An electron in a hard sphere with a trigonal field

In atomic units and without spin, H = ½p² + 20(x³ − 3xy²) in the continuum ball r < 1, with ψ = 0 at its wall. Enclose E, the lowest level with L_z ≡ 0 mod 3, odd parity in y and odd parity in z. Levels are counted within that sector.

Bounds are rounded outwards (lower ones and floors down, upper ones up). Gaps come from the printed numbers.

Split off U = 20(x³ − 3xy²), which is at least −20 in the ball. The rest separates, and local energies bound its first levels:
level | orbital (m) | at least | with U = −20
1 | 5g (3) | 33.47 | 13.47
2 | 7i (3) | 55.25 | 35.25
3 | 8k (6) | 67.94 | 47.94
4 | 6g (3) | 68.50 | 48.50
5 | 9l (3) | 81.80 | 61.80

Try f = r⁴(1 − r)Y(4, 3), where Y(ℓ, m) are normalized spherical harmonics with Condon–Shortley signs, taken real and going as sin mφ.
  (x³ − 3xy²)Y(4, 3) = r³[−(4√143/143)Y(7, 6)], and ⟨r³⟩ = 143/280.
With ⟨½p²⟩ = 39, E ≤ 39, and the variance is 875.5. Temple's bound E ≥ ⟨H⟩ − variance/(ρ − ⟨H⟩) needs a floor ρ under level 2 but above ⟨H⟩, and 35.25 is too low.

To raise it, replace U by sU − 20(1 − s), so that every level rises with s. A floor ρ for one level then stays valid at larger s. There, each negative root of (H − ρ)v = μ(H − ρ)²v in a basis gives a floor ρ + 1/μ for one of the levels below (Lehmann). With 123 polynomials, and each s chosen beforehand from their Ritz values:
s | floor used | new floors, from level 1 | seconds, given the matrices
0.6 | 61.80 for level 5 | 25.39, 47.12, 59.20, 61.24 | 0.005
0.65 | 61.24 for level 4 | 26.37, 48.10, 60.12 | 0.004
1 | 60.12 for level 3 | 33.23, 54.89 | 0.005
With ρ = 54.89 as the floor for level 2, the single function f gives about 39.000 − 875.5/15.89, so E ≥ −17.

Lehmann's lower bound is Temple's for the best mixture. Here it and Ritz's upper bound use polynomials in r, x, y and z that vanish at the wall, and Δ ≈ 21.7 is the distance to level 2.
degree | functions | Lehmann from 35.25 | Lehmann from 54.89 | Ritz | gap/Δ | seconds, given the matrices
5 | 1 | no bound | −17 | 40 | 2.6 | 0.003
6 | 2 | 23.8 | 32.82 | 33.52 | 0.032 | 0.004
7 | 4 | 27.4 | 33.02 | 33.50 | 0.022 | 0.004
8 | 7 | 29.7 | 33.11 | 33.33 | 0.010 | 0.003
9 | 11 | 32.91 | 33.219 | 33.242 | 0.0011 | 0.003
11 | 23 | 33.195 | 33.2357 | 33.2386 | 1.3e-4 | 0.003
13 | 41 | 33.23778 | 33.237980 | 33.238001 | 9.7e-7 | 0.004

The best function has ⟨x³ − 3xy²⟩ ≈ −0.0241 (f has 0), and its largest weights are 0.9930 on Y(4, 3), 0.0069 on Y(7, 6), 4.5e-5 on Y(6, 3), 1.8e-5 on Y(10, 9) and 8.5e-7 on Y(8, 3) (uncertified).

Scaling the applied field:
factor | steps in s | level 2's floor before | after | lower | upper
0.1 | 0 | 53.25 | 53.25 | 33.4747 | 33.4748
0.3 | 1 | 49.25 | 55.22 | 33.4557 | 33.4558
0.7 | 1 | 41.25 | 53.03 | 33.3603 | 33.3604
1 | 3 | 35.25 | 54.89 | 33.2379 | 33.2381
1.3 | 3 | 29.25 | 53.40 | 33.0711 | 33.0712